A two-dimensional donor in a magnetic field, with a flux line: moment bounds

In effective atomic units H = ½(p + A)² − 1/r in the continuum plane, with A_φ = 0.25r + 0.5/r and no spin. Enclose E, the lowest level that goes as e^(imφ) with m = −3 and vanishes at the origin.

Bounds are rounded outwards (lower ones down, upper ones up). Gaps and percentages come from the printed numbers.

The radial potential is 3.125/r² − 1/r − 0.625 + 0.03125r². Without the charge, the lowest radial function is g = r^(5/2) exp(−0.125r²), at 0.25. Write E = 0.25 − b. Then b > 0, and dropping the r² term gives b ≤ 67/72.

The true radial function ψ is positive, so μⱼ = ∫rʲgψ dr are moments of a positive measure. Testing the equation against rʲg gives (b + 0.25j)μⱼ₊₁ = μⱼ + ½j(j + 5)μⱼ₋₁. From μ₀ = 1,
  μ₁ = 1/b
  μ₂ = (μ₁ + 3μ₀)/(b + 0.25) = (4 + 12b)/[b(1 + 4b)]
  μ₃ = (μ₂ + 7μ₁)/(b + 0.5) = (22 + 80b)/[b(1 + 4b)(1 + 2b)]
  μ₄ = (μ₃ + 12μ₂)/(b + 0.75) = (280 + 1280b + 1152b²)/[b(1 + 4b)(1 + 2b)(3 + 4b)]
  μ₅ = (μ₄ + 18μ₃)/(b + 1) = (1468 + 7184b + 6912b²)/[b(1 + 4b)(1 + 2b)(3 + 4b)(1 + b)]
  μ₆ = (μ₅ + 25μ₄)/(b + 1.25) = (33872 + 184736b + 270848b² + 115200b³)/[b(1 + 4b)(1 + 2b)(3 + 4b)(1 + b)(5 + 4b)]

So every Hankel determinant of the moments is positive. Each is cleared of positive factors here, and solved within the interval left so far.
  μ₀μ₂ − μ₁²: −1 + 12b² > 0, so b ≥ 0.28867.
  μ₁μ₃ − μ₂²: 3 + 20b − 8b² − 144b³ > 0, so b ≤ 0.40883.
  3×3, from μ₀ to μ₄: 14 + 53b − 576b² − 2736b³ + 2304b⁴ + 22208b⁵ + 20736b⁶ > 0, so b ≥ 0.31524.
  3×3, from μ₁ to μ₅: 4 + 3591b + 39824b² + 116208b³ − 162720b⁴ − 1356032b⁵ − 2183680b⁶ − 1105920b⁷ > 0, so b ≤ 0.32073.
  4×4, from μ₀ to μ₆: 5312 + 141280b + 1402669b² + 5462384b³ − 5101200b⁴ − 118182784b⁵ − 361037056b⁶ − 73603072b⁷ + 2027842560b⁸ + 5297504256b⁹ + 6216253440b¹⁰ + 3597139968b¹¹ + 828112896b¹² > 0, so b ≥ 0.31747.

To illustrate, take b a little off the final result. At b = 0.315, μ₁ to μ₄ are 3.17460, 10.9285, 40.6757 and 161.331, and the matrix from μ₀ has pivots 1.00, 0.850 and −0.18. At b = 0.32, μ₁ to μ₇ are 3.125000, 10.74561, 39.78124, 157.6903, 661.9337, 2932.606 and 13613.42, and the matrix from μ₁ has pivots 3.13, 2.83, 1.27 and −780. So both are excluded.

Exact root isolation continues this, with abs(b) taken at the last upper bound:
last moment | degree in b | b ≥ | b ≤ | gap/abs(b) | seconds
μ₂ | 2 | 0.28 | 0.94 | 2.1 | <0.001
μ₃ | 3 | 0.28 | 0.41 | 0.41 | 0.002
μ₄ | 6 | 0.315 | 0.409 | 0.30 | 0.002
μ₅ | 7 | 0.3152 | 0.3208 | 0.018 | 0.003
μ₆ | 12 | 0.3174 | 0.3208 | 0.011 | 0.005
μ₇ | 14 | 0.31747 | 0.31782 | 0.0011 | 0.007
μ₈ | 20 | 0.31764 | 0.31782 | 5.7e-4 | 0.01
μ₉ | 22 | 0.317641 | 0.317665 | 7.6e-5 | 0.02
μ₁₀ | 30 | 0.317653 | 0.317665 | 3.8e-5 | 0.03
μ₁₁ | 33 | 0.3176538 | 0.3176554 | 5.0e-6 | 0.05
μ₁₂ | 42 | 0.31765470 | 0.31765540 | 2.2e-6 | 0.1
μ₁₃ | 45 | 0.31765470 | 0.31765482 | 3.8e-7 | 0.1
So −0.06765482 ≤ E ≤ −0.06765470. First-order theory gives b ≈ √0.25·Γ(3)/Γ(7/2) ≈ 0.3009, which understates the binding by 5.3%.